# A lower bound from local energies: 8 electrons in 6 orbitals of ketene

Ketene (C₂H₂O, SMILES C=C=O, with its heavy atoms numbered from the left). It lies in the yz plane. Bond lengths in Å: C1–C2 1.29; C2–O 1.16. We keep 8 electrons in 6 atom-centred combinations of RHF/6-31G orbitals, and freeze the other 14. They are 1 = sp(O), 2 = py(C2), 3 = py(O), 4 = px(O), 5 = px(C1), 6 = px(C2). Only the Coulomb integrals (pp|qq) and the larger exchange integrals (pq|pq) are kept, and the mean field of the others is included in h.

H = Σ h_pq E_pq + ½ Σ (pq|rs) (E_pq E_rs − δ_qr E_ps), where E_pq = a†_p↑ a_q↑ + a†_p↓ a_q↓. It is defined by these rounded integrals, in units of 5 millihartree, with h_pq = h_qp and (pq|rs) = (qp|rs) = (rs|pq). Any others are zero.
h11 = −943, h22 = −603, h33 = −888, h44 = −890, h55 = −419, h66 = −612, h23 = −41, h45 = 8, h46 = −39, h56 = −33
(11|11) = 177, (11|22) = 66, (11|33) = 151, (11|44) = 151, (11|55) = 38, (11|66) = 67, (22|22) = 128, (22|33) = 76, (22|44) = 74, (22|55) = 68, (22|66) = 117, (33|33) = 166, (33|44) = 149, (33|55) = 41, (33|66) = 74, (44|44) = 165, (44|55) = 41, (44|66) = 76, (55|55) = 120, (55|66) = 68, (66|66) = 133
(13|13) = 23, (14|14) = 23, (26|26) = 7, (34|34) = 8

Proved bounds are rounded outwards, and the gaps between them come from the printed numbers. Means, estimates and other approximate numbers below are rounded one at a time, so a list of them can miss its exact total in the last digit, and one that shows as zero may just be small. The bounds and gains that are used to compare choices come from unrounded coefficients, so a proof with rounded ones can differ from them. Choices that are combined are tuned again together, so their gains do not simply add.

The aim is to bound the lowest energy E with four up and four down electrons from below, using only a guess at the sizes of the ground state's amplitudes.

## A trial state

For an upper bound use a Gutzwiller state ψ. Start from the determinant with these molecular orbitals, given as unnormalized combinations of orbitals 1 to 6:
two electrons in each of (1, 0, 0, 0, 0, 0), (0, 3, 5, 0, 0, 0), (0, 0, 0, 20, −3, 5) and (0, 0, 0, 0, 20, 11)
Expand it in occupations of the original orbitals, and multiply each term by g_p for every doubly occupied p, with g = (1, 0.7, 0.7, 0.65, 0.5, 0.9).
Let z1 be the number of electrons in orbital 1 minus one, m1 its up electrons minus its down electrons, and so on. Summing exactly over the determinants of ψ gives, after rounding,
⟨z⟩ ≈ (1.00, −0.33, 0.33, 0.77, 0.26, −0.03)
⟨z²⟩ ≈ (1.00, 0.43, 0.43, 0.78, 0.39, 0.38)
The off-diagonal elements of h contribute −171.269 to its energy and the rest of H −3509.145, both rounded up, so E ≤ −3680.41.

## One square for each pair of determinants

Choose any positive number u_I for each determinant I. If H connects I and J by the element t, take the vector v = u_J |I⟩ ± u_I |J⟩, with the sign of t. The nonnegative operator |t| v v†/(u_I u_J) has that same element, and has |t| u_J/u_I and |t| u_I/u_J on its diagonal. Subtracting one of these for every such pair leaves a diagonal operator, with the values
e_I = H_II − Σ_J |H_IJ| u_J/u_I, summed over J ≠ I.
So E is at least the lowest of these local energies, which is Barta's inequality. The off-diagonal elements of H are the h_pq, for an electron that moves between p and q, and the exchange integrals (pq|pq), for two opposite spins that change places or a pair that moves. Measure the local energies from −3558, the lowest H_II, and write a determinant by what each orbital holds.

Taking every u = 1 gives Gershgorin's bound.

The lowest local energies are those of these determinants, and of any with the same sum:
|2↑↓2↓↑⟩: 0 − 2·41 − 2·33 − 39 − 8 = −195
|2↑↓2↑↓⟩: 7 − 2·41 − 2·33 − 39 − 8 − 7 = −195
|2↑↓220⟩: 42 − 2·41 − 2·39 − 2·33 = −184
So E ≥ −3558 − 195 = −3753. The mean local energy, weighted by u², is about 74.16.
That mean is the energy of u itself when the signs are ignored, so no choice of u can give a bound above it.

## Improving the guess

Raising u for a determinant raises its own local energy and lowers its neighbours'. So u should grow where the local energy is lowest. Take u to be a product of factors g^f, like a Jastrow factor, where each f is a simple function of the occupations. These are the families to try:
- each orbital's charge: z1, z2, z3, z4, z5, z6
- Gutzwiller factors: z1², z2², z3², z4², z5², z6²
- spins across the strong hops: m2 m3, m4 m6, m5 m6
- charges across the strong hops: z2 z3, z4 z6, z5 z6
- both ends of a strong hop charged: z2² z3², z4² z6², z5² z6²
- other pairs of charges: z1 z3, z1 z4, z2 z4, z2 z6, z3 z4, z3 z6
- other coupled spins: m1 m3, m1 m4, m2 m6, m3 m4, m4 m5
A family is promising if it accounts for much of the variation in the local energy. So each round shows the share of its variance, weighted by u², that a least-squares fit gains from the family. But the bound depends only on the lowest local energies, so a family helps only if it tells those determinants from their neighbours. The last column is the lowest local energy with that family added, when all the g are tuned to make it highest (computed, not proved). We take the best by that column, for up to four rounds. After each choice we tune the g with a preference for values near 1, round them, and then adjust them in steps of 0.01 to raise the bound. That preference, as well as the rounding, can leave the bound below the value in the table.

## Round 1

| family | share of the variance | lowest local energy |
| --- | --- | --- |
| each orbital's charge | 83% | −180.6 |
| Gutzwiller factors | 26% | −176.5 |
| spins across the strong hops | 7% | −176.6 |
| charges across the strong hops | 26% | −178.6 |
| both ends of a strong hop charged | 10% | −177.7 |
| other pairs of charges | 45% | −172.0 |
| other coupled spins | 6% | −186.1 |

Take other pairs of charges. Tuning, rounding and adjusting the g gives
u = 1.67^(z1 z3) · 1.97^(z1 z4) · 1.32^(z2 z4) · 1.16^(z2 z6) · 0.85^(z3 z4) · 1.14^(z3 z6)

The lowest local energies are those of these determinants, and of any with the same sum, where the ratios are shown rounded:
|2↑↓2↓↑⟩: 0 − 66·1.0000 − 41·1.0754 − 41·0.9299 − 47·0.5076 ≈ −172.07
|2↑2↓↓↑⟩: 3 − 39·1.4689 − 33·1.1400 − 33·0.8772 − 39·0.6808 − 41·0.5988 ≈ −171.96
|2↑↓2↑↓⟩: 7 − 73·1.0000 − 41·1.0754 − 41·0.9299 − 47·0.5076 ≈ −172.07
So E ≥ −3558 − 172.08 = −3730.08. The mean local energy, weighted by u², is about 16.61.

## Round 2

| family | share of the variance | lowest local energy |
| --- | --- | --- |
| each orbital's charge | 53% | −165.4 |
| Gutzwiller factors | 19% | −144.8 |
| spins across the strong hops | 9% | −144.7 |
| charges across the strong hops | 19% | −154.9 |
| both ends of a strong hop charged | 7% | −153.5 |
| other coupled spins | 2% | −165.7 |

Take spins across the strong hops. Tuning, rounding and adjusting the g gives
u = 1.99^(z1 z3) · 1.75^(z1 z4) · 1.44^(z2 z4) · 1.24^(z2 z6) · 1.13^(z3 z4) · 1.35^(z3 z6) · 0.73^(m2 m3) · 0.98^(m4 m6) · 0.85^(m5 m6)

The lowest local energies are those of these determinants, and of any with the same sum, where the ratios are shown rounded:
|2↑↓2↓↑⟩: 0 − 66·0.850 − 41·1.140 − 41·0.467 − 39·0.486 − 8·0.496 ≈ −144.91
|2↑↓220⟩: 42 − 66·1.17647 − 78·0.58309 − 41·1.04708 − 41·0.50894 ≈ −144.92
|2202↑↓⟩: 118 − 82·2.1392 − 33·0.9254 − 33·0.7807 − 39·0.3501 − 23·0.4169 − 8·0.6236 − 8·0.3889 ≈ −145.06
So E ≥ −3558 − 145.06 = −3703.06. The mean local energy, weighted by u², is about −7.55.

## Round 3

| family | share of the variance | lowest local energy |
| --- | --- | --- |
| each orbital's charge | 48% | −138.2 |
| Gutzwiller factors | 11% | −143.8 |
| charges across the strong hops | 22% | −142.8 |
| both ends of a strong hop charged | 4% | −144.5 |
| other coupled spins | 5% | −143.8 |

Take each orbital's charge. Tuning, rounding and adjusting the g gives
u = 1.15^(z1 z3) · 1.01^(z1 z4) · 1.18^(z2 z4) · 1.19^(z2 z6) · 0.72^(z3 z4) · 1.17^(z3 z6) · 0.73^(m2 m3) · 1.03^(m4 m6) · 0.82^(m5 m6) · 1.68^(z1) · 0.46^(z2) · 0.92^(z3) · 1.63^(z4) · 0.96^(z5) · 0.9^(z6)

The lowest local energies are those of these determinants, and of any with the same sum, where the ratios are shown rounded:
|2↑↓2↓↑⟩: 0 − 41·1.02447 − 33·0.87467 − 33·0.76875 − 41·0.52017 − 39·0.44828 − 8·0.46424 ≈ −138.76
|202↑↓2⟩: 17 − 39·1.3844 − 82·0.6058 − 33·1.0533 − 8·1.0464 − 8·0.9557 − 7·0.1908 ≈ −138.78
|2↑↓220⟩: 42 − 66·1.1433 − 41·1.0420 − 78·0.5308 − 41·0.5114 ≈ −138.55
So E ≥ −3558 − 138.78 = −3696.78. The mean local energy, weighted by u², is about −49.12.

## Round 4

| family | share of the variance | lowest local energy |
| --- | --- | --- |
| Gutzwiller factors | 7% | −131.5 |
| charges across the strong hops | 4% | −135.8 |
| both ends of a strong hop charged | 2% | −136.4 |
| other coupled spins | 3% | −133.1 |

Take Gutzwiller factors. Tuning, rounding and adjusting the g gives
u = 0.88^(z1 z3) · 1.2^(z1 z4) · 1.37^(z2 z4) · 1.11^(z2 z6) · 0.92^(z3 z4) · 1.15^(z3 z6) · 0.9^(m2 m3) · 0.87^(m5 m6) · 2.25^(z1) · 0.4^(z2) · 1.02^(z3) · 1.37^(z4) · 1.04^(z5) · 0.76^(z6) · 0.91^(z2²) · 0.88^(z3²) · 0.89^(z4²) · 0.76^(z5²) · 1.02^(z6²)

The lowest local energies are those of these determinants, and of any with the same sum, where the ratios are shown rounded:
|2↑↓2↓↑⟩: 0 − 41·1.086 − 33·0.923 − 41·0.478 − 39·0.461 − 33·0.493 − 8·0.470 ≈ −132.59
|202↑2↓⟩: 38 − 82·0.61832 − 39·1.27283 − 33·1.01611 − 39·0.64745 − 8·1.42887 ≈ −132.56
|2↑↓220⟩: 42 − 66·1.08355 − 41·1.04829 − 78·0.50924 − 41·0.49551 ≈ −132.53
So E ≥ −3558 − 132.6 = −3690.6. The mean local energy, weighted by u², is about −71.65.

## Where the slack is

The bound is about 10.19 below the upper bound. In ψ the squares account for 5.08 of that, and local energies above the lowest for 5.10. Rounding accounts for the remaining 0.01. A perfect u would give about −3683.86 (computed, not proved), which is the lowest energy if every off-diagonal element of H is made negative. The rest of the way to E is the price of ignoring the signs, which can't all be favourable around every loop of moves.

## Result

So −3690.60 ≤ E ≤ −3680.41 is proved for this Hamiltonian. The window is 10.19 wide (about 51 millihartree). Diagonalizing in floating point gives E ≈ −3683.80, which isn't part of the proof.

# The same method for 8 electrons in 6 orbitals of ketene with its C2–O bond stretched to 1.30 Å

Ketene (C₂H₂O, SMILES C=C=O, with its heavy atoms numbered from the left), with its C2–O bond stretched from 1.16 to 1.30 Å. It lies in the yz plane. Bond lengths in Å: C1–C2 1.29. We keep 8 electrons in 6 atom-centred combinations of RHF/6-31G orbitals, and freeze the other 14. They are 1 = sp(O), 2 = py(C2), 3 = py(O), 4 = px(O), 5 = px(C1), 6 = px(C2). Only the Coulomb integrals (pp|qq) and the larger exchange integrals (pq|pq) are kept, and the mean field of the others is included in h.

H = Σ h_pq E_pq + ½ Σ (pq|rs) (E_pq E_rs − δ_qr E_ps), where E_pq = a†_p↑ a_q↑ + a†_p↓ a_q↓. It is defined by these rounded integrals, in units of 5 millihartree, with h_pq = h_qp and (pq|rs) = (qp|rs) = (rs|pq). Any others are zero.
h11 = −952, h22 = −574, h33 = −869, h44 = −874, h55 = −407, h66 = −584, h23 = −32, h45 = 7, h46 = −30, h56 = −33
(11|11) = 173, (11|22) = 62, (11|33) = 150, (11|44) = 151, (11|55) = 36, (11|66) = 63, (22|22) = 125, (22|33) = 70, (22|44) = 69, (22|55) = 68, (22|66) = 114, (33|33) = 160, (33|44) = 145, (33|55) = 39, (33|66) = 69, (44|44) = 161, (44|55) = 39, (44|66) = 70, (55|55) = 121, (55|66) = 68, (66|66) = 131
(13|13) = 26, (14|14) = 26, (26|26) = 7, (34|34) = 8

The aim is to bound the lowest energy E with four up and four down electrons from below, using only a guess at the sizes of the ground state's amplitudes.

## A trial state

For an upper bound use a Gutzwiller state ψ. Start from the determinant with these molecular orbitals, given as unnormalized combinations of orbitals 1 to 6:
two electrons in each of (1, 0, 0, 0, 0, 0), (0, 1, 2, 0, 0, 0), (0, 0, 0, 10, −1, 2) and (0, 0, 0, 0, 5, 3)
Expand it in occupations of the original orbitals, and multiply each term by g_p for every doubly occupied p, with g = (1, 0.6, 0.6, 0.6, 0.5, 0.9).
Summing exactly over the determinants of ψ gives, after rounding,
⟨z⟩ ≈ (1.00, −0.38, 0.38, 0.84, 0.19, −0.03)
⟨z²⟩ ≈ (1.00, 0.43, 0.43, 0.84, 0.35, 0.36)
The off-diagonal elements of h contribute −139.65 to its energy and the rest of H −3504.06, both rounded up, so E ≤ −3643.71.

## One square for each pair of determinants

The off-diagonal elements of H are the h_pq, for an electron that moves between p and q, and the exchange integrals (pq|pq), for two opposite spins that change places or a pair that moves. Measure the local energies from −3545, the lowest H_II, and write a determinant by what each orbital holds.

Taking every u = 1 gives Gershgorin's bound.

The lowest local energies are those of these determinants, and of any with the same sum:
|2↑↓2↓↑⟩: 0 − 2·33 − 2·32 − 30 − 7 = −167
|2↑2↓↓↑⟩: 2 − 2·33 − 2·30 − 32 = −156
|2↑↓2↑↓⟩: 7 − 2·33 − 2·32 − 30 − 2·7 = −167
So E ≥ −3545 − 167 = −3712. The mean local energy, weighted by u², is about 119.28.

## Improving the guess

Take u to be a product of factors g^f, like a Jastrow factor, where each f is a simple function of the occupations. These are the families to try:
- each orbital's charge: z1, z2, z3, z4, z5, z6
- Gutzwiller factors: z1², z2², z3², z4², z5², z6²
- spins across the strong hops: m2 m3, m4 m6, m5 m6
- charges across the strong hops: z2 z3, z4 z6, z5 z6
- both ends of a strong hop charged: z2² z3², z4² z6², z5² z6²
- other pairs of charges: z1 z3, z1 z4, z2 z4, z2 z6, z3 z4, z3 z6
- other coupled spins: m1 m3, m1 m4, m2 m6, m3 m4, m4 m5
The last column is the lowest local energy with that family added, when all the g are tuned to make it highest (computed, not proved).

## Round 1

| family | share of the variance | lowest local energy |
| --- | --- | --- |
| each orbital's charge | 86% | −155.3 |
| Gutzwiller factors | 26% | −143.4 |
| spins across the strong hops | 5% | −144.1 |
| charges across the strong hops | 26% | −149.0 |
| both ends of a strong hop charged | 9% | −149.9 |
| other pairs of charges | 46% | −148.0 |
| other coupled spins | 6% | −159.0 |

Take Gutzwiller factors. Tuning, rounding and adjusting the g gives
u = 0.83^(z2²) · 1.03^(z3²) · 1.1^(z4²) · 0.89^(z5²) · 0.96^(z6²)

The lowest local energies are those of these determinants, and of any with the same sum, where the ratios are shown rounded:
|2↑2↓↓↑⟩: 2 − 60·1.0560 − 66·0.8544 − 32·0.8058 ≈ −143.54
|202↑↓2⟩: 17 − 64·1.1697 − 30·1.1458 − 33·0.9271 − 14·0.9790 − 7·1.0000 ≈ −143.54
|2↑↓220⟩: 45 − 66·1.1704 − 60·0.9470 − 64·0.8549 ≈ −143.78
So E ≥ −3545 − 143.78 = −3688.78. The mean local energy, weighted by u², is about 101.47.

## Round 2

| family | share of the variance | lowest local energy |
| --- | --- | --- |
| each orbital's charge | 62% | −121.9 |
| spins across the strong hops | 1% | −143.4 |
| charges across the strong hops | 27% | −132.1 |
| both ends of a strong hop charged | 0% | −143.4 |
| other pairs of charges | 37% | −118.7 |
| other coupled spins | 0% | −143.4 |

Take other pairs of charges. Tuning, rounding and adjusting the g gives
u = 0.65^(z2²) · 0.98^(z3²) · 0.77^(z4²) · 0.82^(z5²) · 0.98^(z6²) · 1.93^(z1 z3) · 2.2^(z1 z4) · 1.22^(z2 z4) · 1.07^(z2 z6) · 1.02^(z3 z4) · 1.11^(z3 z6)

The lowest local energies are those of these determinants, and of any with the same sum, where the ratios are shown rounded:
|2↑↓2↓↑⟩: 0 − 66·0.8036 − 32·1.0279 − 30·0.5785 − 32·0.3948 − 7·0.4841 ≈ −119.31
|2↑2↓↓↑⟩: 2 − 30·1.5255 − 33·0.8920 − 33·0.7240 − 30·0.3733 − 32·0.3437 ≈ −119.29
|2↑↓2↑↓⟩: 7 − 66·0.8036 − 32·1.0279 − 30·0.5785 − 32·0.3948 − 7·1.0000 − 7·0.4841 ≈ −119.31
So E ≥ −3545 − 119.31 = −3664.31. The mean local energy, weighted by u², is about −2.45.

## Round 3

| family | share of the variance | lowest local energy |
| --- | --- | --- |
| each orbital's charge | 39% | −107.2 |
| spins across the strong hops | 3% | −117.6 |
| charges across the strong hops | 25% | −112.4 |
| both ends of a strong hop charged | 1% | −117.6 |
| other coupled spins | 2% | −117.6 |

Take each orbital's charge. Tuning, rounding and adjusting the g gives
u = 0.75^(z2²) · 0.88^(z3²) · 0.91^(z4²) · 0.7^(z5²) · 0.95^(z6²) · 0.85^(z1 z3) · 0.95^(z1 z4) · 1.06^(z2 z4) · 1.24^(z2 z6) · 0.71^(z3 z4) · 1.29^(z3 z6) · 2.18^(z1) · 0.43^(z2) · 1.29^(z3) · 1.72^(z4) · 0.79^(z5) · 0.63^(z6)

The lowest local energies are those of these determinants, and of any with the same sum, where the ratios are shown rounded:
|202↑↓2⟩: 17 − 30·1.600 − 64·0.571 − 33·0.888 − 7·0.883 − 7·0.460 − 7·0.280 ≈ −108.21
|2↑↓220⟩: 45 − 66·1.199 − 32·1.084 − 60·0.446 − 32·0.402 ≈ −108.45
|202202⟩: 84 − 66·1.8126 − 64·0.8527 − 14·1.1331 − 7·0.3145 ≈ −108.27
So E ≥ −3545 − 108.45 = −3653.45. The mean local energy, weighted by u², is about −47.10.

## Round 4

| family | share of the variance | lowest local energy |
| --- | --- | --- |
| spins across the strong hops | 13% | −107.0 |
| charges across the strong hops | 8% | −106.7 |
| both ends of a strong hop charged | 3% | −106.9 |
| other coupled spins | 3% | −106.9 |

Take charges across the strong hops. Tuning, rounding and adjusting the g gives
u = 0.64^(z2²) · 0.71^(z3²) · 1.12^(z4²) · 0.6^(z5²) · 0.67^(z6²) · 1.06^(z1 z3) · 1.18^(z1 z4) · 1.3^(z2 z4) · 1.03^(z2 z6) · 0.84^(z3 z4) · 1.07^(z3 z6) · 1.93^(z1) · 0.49^(z2) · 1.24^(z3) · 1.11^(z4) · 0.89^(z5) · 0.85^(z6) · 0.7^(z2 z3) · 0.84^(z4 z6) · 0.6^(z5 z6)

The lowest local energies are those of these determinants, and of any with the same sum, where the ratios are shown rounded:
|2↑↓2↓↑⟩: 0 − 32·1.1251 − 33·0.8352 − 33·0.5375 − 32·0.3745 − 30·0.3882 − 7·0.3640 ≈ −107.48
|2↑2↓↓↑⟩: 2 − 30·1.0807 − 33·0.6847 − 30·0.7385 − 33·0.6556 − 32·0.3360 ≈ −107.56
|2↑↓2↑↓⟩: 7 − 32·1.1251 − 33·0.8352 − 33·0.5375 − 32·0.3745 − 30·0.3882 − 7·1.0000 − 7·0.3640 ≈ −107.48
So E ≥ −3545 − 107.56 = −3652.56. The mean local energy, weighted by u², is about −61.18.

## Where the slack is

The bound is about 8.85 below the upper bound. In ψ the squares account for 4.43 of that, and local energies above the lowest for 4.41. Rounding accounts for the remaining 0.01. A perfect u would give about −3646.77 (computed, not proved), which is the lowest energy if every off-diagonal element of H is made negative. The rest of the way to E is the price of ignoring the signs, which can't all be favourable around every loop of moves.

## Result

So −3652.56 ≤ E ≤ −3643.71 is proved for this Hamiltonian. The window is 8.85 wide (about 44 millihartree). Diagonalizing in floating point gives E ≈ −3646.71, which isn't part of the proof.

# The same method for 8 electrons in 6 orbitals of ketene with its C2–O bond stretched to 1.75 Å

Ketene (C₂H₂O, SMILES C=C=O, with its heavy atoms numbered from the left), with its C2–O bond stretched from 1.16 to 1.75 Å. It lies in the yz plane. Bond lengths in Å: C1–C2 1.29. We keep 8 electrons in 6 atom-centred combinations of RHF/6-31G orbitals, and freeze the other 14. They are 1 = s(O), 2 = py(O), 3 = px(O), 4 = px(C1), 5 = px(C2), 6 = py(C2). Only the Coulomb integrals (pp|qq) and the larger exchange integrals (pq|pq) are kept, and the mean field of the others is included in h. Off-diagonal elements of h that are smaller than 30 millihartree are dropped.

H = Σ h_pq E_pq + ½ Σ (pq|rs) (E_pq E_rs − δ_qr E_ps), where E_pq = a†_p↑ a_q↑ + a†_p↓ a_q↓. It is defined by these rounded integrals, in units of 5 millihartree, with h_pq = h_qp and (pq|rs) = (qp|rs) = (rs|pq). Any others are zero.
h11 = −1001, h22 = −868, h33 = −872, h44 = −364, h55 = −496, h66 = −487, h26 = −14, h35 = −12, h45 = −32
(11|11) = 161, (11|22) = 151, (11|33) = 152, (11|44) = 33, (11|55) = 55, (11|66) = 54, (22|22) = 156, (22|33) = 141, (22|44) = 34, (22|55) = 56, (22|66) = 56, (33|33) = 157, (33|44) = 34, (33|55) = 56, (33|66) = 55, (44|44) = 123, (44|55) = 67, (44|66) = 68, (55|55) = 127, (55|66) = 111, (66|66) = 122
(12|12) = 30, (13|13) = 31, (23|23) = 8, (56|56) = 6

The aim is to bound the lowest energy E with four up and four down electrons from below, using only a guess at the sizes of the ground state's amplitudes.

## A trial state

For an upper bound use a Gutzwiller state ψ. Start from the determinant with these molecular orbitals, given as unnormalized combinations of orbitals 1 to 6:
two electrons in each of (1, 0, 0, 0, 0, 0), (0, 5, 0, 0, 0, 1), (0, 0, 20, −1, 1, 0) and (0, 0, 0, 20, 13, 0)
Expand it in occupations of the original orbitals, and multiply each term by g_p for every doubly occupied p, with g = (0.7, 0.6, 0.7, 0.45, 0.95, 0.6).
Summing exactly over the determinants of ψ gives, after rounding,
⟨z⟩ ≈ (1.00, 0.82, 0.99, 0.04, −0.03, −0.82)
⟨z²⟩ ≈ (1.00, 0.82, 0.99, 0.30, 0.31, 0.82)
The off-diagonal elements of h contribute −76.895 to its energy and the rest of H −3601.447, both rounded up, so E ≤ −3678.34.

## One square for each pair of determinants

The off-diagonal elements of H are the h_pq, for an electron that moves between p and q, and the exchange integrals (pq|pq), for two opposite spins that change places or a pair that moves. Measure the local energies from −3627, the lowest H_II, and write a determinant by what each orbital holds.

Taking every u = 1 gives Gershgorin's bound.

The lowest local energies are those of these determinants, and of any with the same sum:
|222↑↓0⟩: 0 − 2·32 − 2·14 − 12 = −104
|2↑2↑↓↓⟩: 36 − 2·32 − 2·14 − 12 = −68
|2↑2↓↑↓⟩: 42 − 2·32 − 2·14 − 12 − 6 = −68
So E ≥ −3627 − 104 = −3731. The mean local energy, weighted by u², is about 305.76.

## Improving the guess

Take u to be a product of factors g^f, like a Jastrow factor, where each f is a simple function of the occupations. These are the families to try:
- each orbital's charge: z1, z2, z3, z4, z5, z6
- Gutzwiller factors: z1², z2², z3², z4², z5², z6²
- spins across the strong hops: m2 m6, m3 m5, m4 m5
- charges across the strong hops: z2 z6, z3 z5, z4 z5
- both ends of a strong hop charged: z2² z6², z3² z5², z4² z5²
- other pairs of charges: z1 z2, z1 z3, z2 z3, z2 z5, z4 z6, z5 z6
- other coupled spins: m1 m2, m1 m3, m2 m3, m5 m6
The last column is the lowest local energy with that family added, when all the g are tuned to make it highest (computed, not proved).

## Round 1

| family | share of the variance | lowest local energy |
| --- | --- | --- |
| each orbital's charge | 92% | −76.9 |
| Gutzwiller factors | 26% | −66.3 |
| spins across the strong hops | 3% | −71.6 |
| charges across the strong hops | 24% | −73.7 |
| both ends of a strong hop charged | 8% | −79.7 |
| other pairs of charges | 62% | −75.9 |
| other coupled spins | 7% | −104.0 |

Take Gutzwiller factors. Tuning, rounding and adjusting the g gives
u = 1.96^(z2²) · 3.07^(z3²) · 0.91^(z4²) · 0.76^(z5²) · 0.74^(z6²)

The lowest local energies are those of these determinants, and of any with the same sum, where the ratios are shown rounded:
|222↑↓0⟩: 0 − 64·0.6916 − 28·0.6895 − 12·0.2476 ≈ −66.54
|22↑↑↓↓⟩: 39 − 24·2.33320 − 64·0.69160 − 14·0.37755 ≈ −66.54
|2↑220↓⟩: 77 − 64·1.446 − 28·1.450 − 24·0.429 ≈ −66.44
So E ≥ −3627 − 66.55 = −3693.55. The mean local energy, weighted by u², is about 248.61.

## Round 2

| family | share of the variance | lowest local energy |
| --- | --- | --- |
| each orbital's charge | 66% | −55.8 |
| spins across the strong hops | 0% | −65.1 |
| charges across the strong hops | 26% | −61.4 |
| both ends of a strong hop charged | 0% | −64.9 |
| other pairs of charges | 54% | −57.7 |
| other coupled spins | 0% | −65.8 |

Take each orbital's charge. Tuning, rounding and adjusting the g gives
u = 0.86^(z2²) · 1.45^(z3²) · 0.82^(z4²) · 0.83^(z5²) · 0.83^(z6²) · 1.18^(z1) · 1.51^(z2) · 2.26^(z3) · 0.84^(z4) · 0.76^(z5) · 0.39^(z6)

The lowest local energies are those of these determinants, and of any with the same sum, where the ratios are shown rounded:
|222↑↓0⟩: 0 − 32·0.752 − 32·0.616 − 28·0.362 − 12·0.192 ≈ −56.22
|22↑↑↓↓⟩: 39 − 12·3.579 − 32·0.752 − 32·0.616 − 12·0.405 − 14·0.249 ≈ −56.07
|2↑220↓⟩: 77 − 64·1.3294 − 14·2.7637 − 24·0.2794 − 14·0.1844 ≈ −56.06
So E ≥ −3627 − 56.22 = −3683.22. The mean local energy, weighted by u², is about 62.58.

## Round 3

| family | share of the variance | lowest local energy |
| --- | --- | --- |
| spins across the strong hops | 1% | −55.1 |
| charges across the strong hops | 2% | −55.0 |
| both ends of a strong hop charged | 0% | −55.1 |
| other pairs of charges | 6% | −52.3 |
| other coupled spins | 1% | −55.7 |

Take other pairs of charges. Tuning, rounding and adjusting the g gives
u = 0.77^(z2²) · 1.29^(z3²) · 0.68^(z4²) · 0.96^(z5²) · 0.86^(z6²) · 1.04^(z1) · 1.47^(z2) · 1.71^(z3) · 0.94^(z4) · 0.8^(z5) · 0.51^(z6) · 1.53^(z1 z2) · 1.77^(z1 z3) · 1.03^(z2 z3) · 1.43^(z2 z5) · 1.25^(z4 z6) · 1.61^(z5 z6)

The lowest local energies are those of these determinants, and of any with the same sum, where the ratios are shown rounded:
|222↑↓0⟩: 0 − 32·0.691 − 32·0.617 − 28·0.332 − 12·0.170 ≈ −53.19
|22↑↑↓↓⟩: 39 − 12·3.3747 − 32·0.7945 − 32·0.5364 − 12·0.4544 − 14·0.2533 ≈ −53.08
|2↑2↓02⟩: 59 − 14·4.579 − 32·0.776 − 6·2.461 − 24·0.344 ≈ −52.96
So E ≥ −3627 − 53.2 = −3680.2. The mean local energy, weighted by u², is about 8.44.

## Round 4

| family | share of the variance | lowest local energy |
| --- | --- | --- |
| spins across the strong hops | 2% | −52.3 |
| charges across the strong hops | 1% | −52.3 |
| both ends of a strong hop charged | 0% | −52.3 |
| other coupled spins | 0% | −52.3 |

None of these beats the previous table's best by more than 2 millihartree, so stop.

## Where the slack is

The bound is about 1.86 below the upper bound. In ψ the squares account for 0.92 of that, and local energies above the lowest for 0.94. A perfect u would give about −3678.79 (computed, not proved), which is the lowest energy if every off-diagonal element of H is made negative. That is E itself, to these digits, so the fermions' signs cost nothing here.

## Result

So −3680.20 ≤ E ≤ −3678.34 is proved for this Hamiltonian. The window is 1.86 wide (about 9.3 millihartree). Diagonalizing in floating point gives E ≈ −3678.79, which isn't part of the proof.